An electron in a nanocrystal of cubic symmetry with 14 facets

In nm, the crystal is cut out by x ≤ 3 and x + y + z ≤ 5, with their images under every permutation and sign change of x, y and z. Bound the lowest eigenvalue λ of the continuum −∇² with hard walls, and the confinement energy 38.1λ/m meV for an effective mass of m = 0.1 electron masses.

Bounds are rounded outwards (lower ones down, upper ones up). Gaps, percentages and energies in meV come from the printed bounds.

facet | copies | corners | area | distance from (0, 0, 0) | copies×area/distance
x = 3 | 6 | (3, 0, −2), (3, 2, 0), (3, 0, 2), (3, −2, 0) | 8 | 3 | 16
x + y + z = 5 | 8 | (3, 2, 0), (2, 3, 0), (0, 3, 2), (0, 2, 3), (2, 0, 3), (3, 0, 2) | 13√3/2 | 5√3/3 | 156/5

The volume is 48 + 260/3 = 404/3, and a ball of that volume has a lower level (Faber–Krahn), so λ ≥ 0.9761. A trial state that is constant on scaled copies of the surface gives λ ≤ π²Σ(area/distance)/(3×volume) ≈ π²×47.200/(3×134.67), at most 1.154.

The section at height z or −z has the area S = 34 − 4z − 2z² for 0 ≤ z ≤ 2 and 50 − 20z + 2z² for 2 ≤ z ≤ 3. By Faber–Krahn in the plane it costs at least V = (2.4048255…)²π/S, so the lowest level of −f″ + Vf is a lower bound. With each slab's least V, integrate −f″ + Vf = 0.919f downwards from f(3) = 0:

down to z | largest S | V ≥ | −f′/f
2.8 | 9.680 | 1.87 | 5.06
2.6 | 11.52 | 1.57 | 2.59
2.4 | 13.52 | 1.34 | 1.77
2.2 | 15.68 | 1.15 | 1.34
2 | 18.00 | 1.00 | 1.07
1.8 | 20.32 | 0.894 | 0.877
1.6 | 22.48 | 0.808 | 0.727
1.4 | 24.48 | 0.742 | 0.604
1.2 | 26.32 | 0.690 | 0.497
1 | 28.00 | 0.648 | 0.403
0.8 | 29.52 | 0.615 | 0.316
0.6 | 30.88 | 0.588 | 0.235
0.4 | 32.08 | 0.566 | 0.156
0.2 | 33.12 | 0.548 | 0.079
0 | 34.00 | 0.534 | 0.0020

With no node and f still growing at the middle, λ ≥ 0.919. Among states even under x → −x, y → −y and z → −z, Liu's Crouzeix–Raviart bound (7554 faces) puts the first two levels above 0.968 and 2.89. Given the second, Lehmann–Goerisch turns each Ritz upper bound into a lower one, here with polynomials on 54 tetrahedra:

degree | functions | lower | upper | gap/upper | time
2 | 88 | 1.009 | 1.021 | 1.2% | 10 ms
3 | 276 | 1.01305 | 1.01361 | 0.055% | 20 ms
4 | 632 | 1.01324 | 1.01337 | 0.013% | 60 ms
6 | 2064 | 1.013294 | 1.013311 | 0.0017% | 0.4 s

With 1.013294 ≤ λ ≤ 1.013311, the energy is 386.065 to 386.072 meV, of which Faber–Krahn proves 96% and the slices 91%. The lowest level that is odd under x → −x lies in [2.06676, 2.06715], by the same method, so it is 401.36 to 401.52 meV higher.